Torsional levels of vinyl formate

Let φ be the C–C–O–C dihedral angle of vinyl formate (SMILES C=COC=O), with the dihedral O–C–O–C near 0°. In cm⁻¹, on 2π-periodic functions,

H = −(d/dφ)F(d/dφ) + V, F = 1.87 + 0.33 cos φ + 0.34 cos 2φ + 0.08 cos 3φ,
V = 801 + 511 cos φ − 360 cos 2φ − 56 cos 3φ + 14 cos 4φ.

V was fitted to MP2/def2-TZVP energies along a relaxed scan (rms error 5 cm⁻¹), and F to the inverse reduced moment of inertia; the rounded numbers define H. Let E₀ < E₁ < … be the levels whose states are even in φ. Bound the ground level E₀ and the spacings above it, and find what they prove about the shape of vinyl formate. All claims are about this model, not about experiment.

Bounds, including derived ones, the tabulated min U and any figure marked "at least" or "at most", are rounded outwards (lower ones down, upper ones up). Percentages come from the printed numbers.

Between 0° and 180°, V peaks at 68° (1303.1). The well at 0° has V = 910.0000 and V″ = 1209.000, so its harmonic quantum is √(2·2.620000·1209.000) = 79.5937 and its harmonic ground level 949.7969. The well at 180° has V = 0.0000 and V″ = 1223.000, so its harmonic quantum is √(2·1.800000·1223.000) = 66.3536 and its harmonic ground level 33.1768.

For any S(φ), Barta's inequality with exp S gives E₀ ≥ min U, where U = V − (FS′)′ − FS′². A cosine series S makes U a polynomial in cos φ, whose minimum is checked by Sturm's theorem.

S = −18.3 cos φ gives U ≈ 516.344 + 458.959 cos φ − 108.384 cos 2φ − 51.100 cos 3φ + 39.538 cos 4φ + 6.698 cos 5φ, with the minima 831 at 38° and 32.736 at 171°.

S = −26.585 cos φ − 2.04 cos 2φ gives a U with the minima 33.2477 at 59° and 33.1279 at 170°.

S = −26.80004 cos φ − 1.906572 cos 2φ + 0.081456 cos 3φ gives a U with the minima 33.33635 at 63°, 33.19320 at 164° and 33.19317 at 180°.

cosines in S | best min U found | distance to the upper bound 33.194990, relative to the zero-point energy 33.2 | time
1 | 32.73 | 1.4% | 90 ms
2 | 33.127 | 0.20% | 100 ms
3 | 33.1931 | 0.0057% | 200 ms
4 | 33.19487 | 0.00036% | 300 ms

Excited levels need another argument. Keep cos mφ for m ≤ M. Within the omitted waves H ≥ 1.52m², and only the first 4 of them couple back, so a finite matrix bounds every level from below. That floor passes E₈ only from m ≈ √(948.1/1.52) = 25.0. The upper ends are Ritz values, and the results after this table use M = 36. Rows that would repeat the one above are left out.

M | E₀ | E₈ | time
12 | [32.95, 33.22] | [492, 1215] | 10 ms
18 | [33.194988, 33.194990] | [735, 1056] | 10 ms
24 | [33.194989, 33.194990] | [935, 949] | 20 ms
30 | [33.194989, 33.194990] | [948.083594, 948.083595] | 30 ms

In this table Barta's bound with 4 cosines is passed at M = 18. The lowest harmonic level, 33.1768, is too low by at least 0.018.

With E₁ in [166.7470, 166.7471], the spacing E₁ − E₀ is 133.55 to 133.56. The same truncation works in the other sector, where the bounds are subtracted before rounding. Among sin mφ, the lowest level is 66.687 to 66.688 above E₀. E₀ is about 1269.9 below the lowest peak, at 68°.

Which levels belong to the well at 0°? A Ritz vector's residual, over the certified distance to the neighbouring levels, bounds the error in any probability (Davis–Kahan), here by 3×10⁻⁶. The weights from 0° to 68°, with its symmetric images, are:

level | energy | weight
E₀ | [33.194989, 33.194990] | ≤ 0.001
E₁ | [166.7470, 166.7471] | ≤ 0.001
E₂ | [300.2382, 300.2383] | ≤ 0.001
E₅ | [688.1657, 688.1658] | ≤ 0.001
E₆ | [809.9509, 809.9510] | ≤ 0.001
E₇ | [926.3384, 926.3385] | ≤ 0.001
E₈ | [948.083594, 948.083595] | ≥ 0.999

The omitted levels, E₃ to E₄, have weights of at most 0.001. So E₈ is the first of these levels to lie mostly in that range, and it is below the well's rim, 1303.1. That conformer of vinyl formate is 914.88 to 914.89 cm⁻¹ above the ground level. Against the well at 180°, the minima alone would say 910.00, and the harmonic levels 916.62.

Gaps and ratios use the printed bounds unless stated. Intermediate decimals and uncertified values are each rounded from full precision.